Building the Kantorovich potential of three electrons on 8 sites of a honeycomb lattice

A finite lattice model has three electrons, at most one per site. Along two unit vectors at 60°, the sites are A (2,0), B (3,0), C (0,1), D (1,1), E (3,1), F (1,2), G (2,2), H (0,3):

     A B
  C D   E
     F G
    H

The gate-screened pair energy 120(1/r − 1/√(r² + 16)) is rounded to w = 91, 42, 33, 20, 16 at squared distances r² = 1, 3, 4, 7, 9. The mean occupations are ρ = A 0.5, B 0.6, C 0.2, D 0.6, E 0.2, F 0.4, G 0.2, H 0.3. A plan is a mixture of configurations (lists of occupied sites) with these means, and V is the least mean repulsion of any plan. No quantum state with these occupations has less.

The pair energies are
   B  C  D  E  F  G  H
A 91 42 91 42 42 33 20
B    20 42 91 33 42 16
C       91 16 42 20 33
D          33 91 42 42
E             42 91 20
F                91 91
G                   42

Given any potential u on the sites, call a configuration's repulsion minus its sum of u its net energy. If c is the lowest of the 56 net energies, averaging gives V ≥ c + Σ u_i ρ_i. Start from the Hartree potential Σ_{j≠i} w_ij ρ_j, rounded: u = A 155, B 119, C 122, D 153, E 140, F 158, G 138, H 100. The lowest is AEF, with c = 126 − 155 − 140 − 158 = −327, so V ≥ −327 + 413.9 = 86.9.

If every lowest configuration has at most k electrons in a set S, but ρ(S) > k, raising u on S by δ gains δ(ρ(S) − k), until a fuller configuration ties. Each step scans many sets for an S with a large gain. It lists the configurations that are lowest, then one that ties with them soonest and its present net energy.
1. S = ABD has ρ = 1.7 but gets 1 from AEF. BDG has 2 there, at 126 − 119 − 153 − 138 = −284, so δ = 43. Now u = (198, 162, 122, 196, 140, 158, 138, 100), c = −370, V ≥ 117.
2. S = ABCDFH has ρ = 2.6 but gets 2 from AEF, BDG. BDH has 3 there, at 100 − 162 − 196 − 100 = −358, so δ = 12. Now u = (210, 174, 134, 208, 140, 170, 138, 112), c = −394, V ≥ 124.2.
3. S = ABC has ρ = 1.3 but gets 1 from AEF, BDG, BDH. ABF has 2 there, at 166 − 210 − 174 − 170 = −388, so δ = 6. Now u = (216, 180, 140, 208, 140, 170, 138, 112), c = −400, V ≥ 126.
4. S = AD has ρ = 1.1 but gets 1 from ABF, ACF, AEF, BDG, BDH. ADE has 2 there, at 166 − 216 − 208 − 140 = −398, so δ = 2. Now u = (218, 180, 140, 210, 140, 170, 138, 112), c = −402, V ≥ 126.2.

The lowest configurations can now be mixed into ρ, and such a plan attains the bound:
probability | configuration | repulsion | sum of u
0.3 | BDH | 42 + 16 + 42 = 100 | 502
0.2 | ACF | 42 + 42 + 42 = 126 | 528
0.2 | BDG | 42 + 42 + 42 = 126 | 528
0.1 | ABF | 91 + 42 + 33 = 166 | 568
0.1 | ADE | 91 + 42 + 33 = 166 | 568
0.1 | AEF | 42 + 42 + 42 = 126 | 528
Hence V = 0.3·100 + 0.2·126 + 0.2·126 + 0.1·166 + 0.1·166 + 0.1·126 = 126.2, which is 80.8 below the mean field, Σ_{i<j} w_ij ρ_i ρ_j = 207. Relative to that 80.8, the gap was 49% initially, 11% after step 1, 2.5% after step 2 and 0.25% after step 3.

A state with this density exceeds V by its mean net energy above c. The next configurations are ACG (1 above), ADG (2 above), ACE (4 above), BCF (7 above), BDF (8 above) and AEH (14 above). So any state with this density, quantum or classical, whose repulsion is at most 126.3 has at least 90% of its probability on the six lowest ones.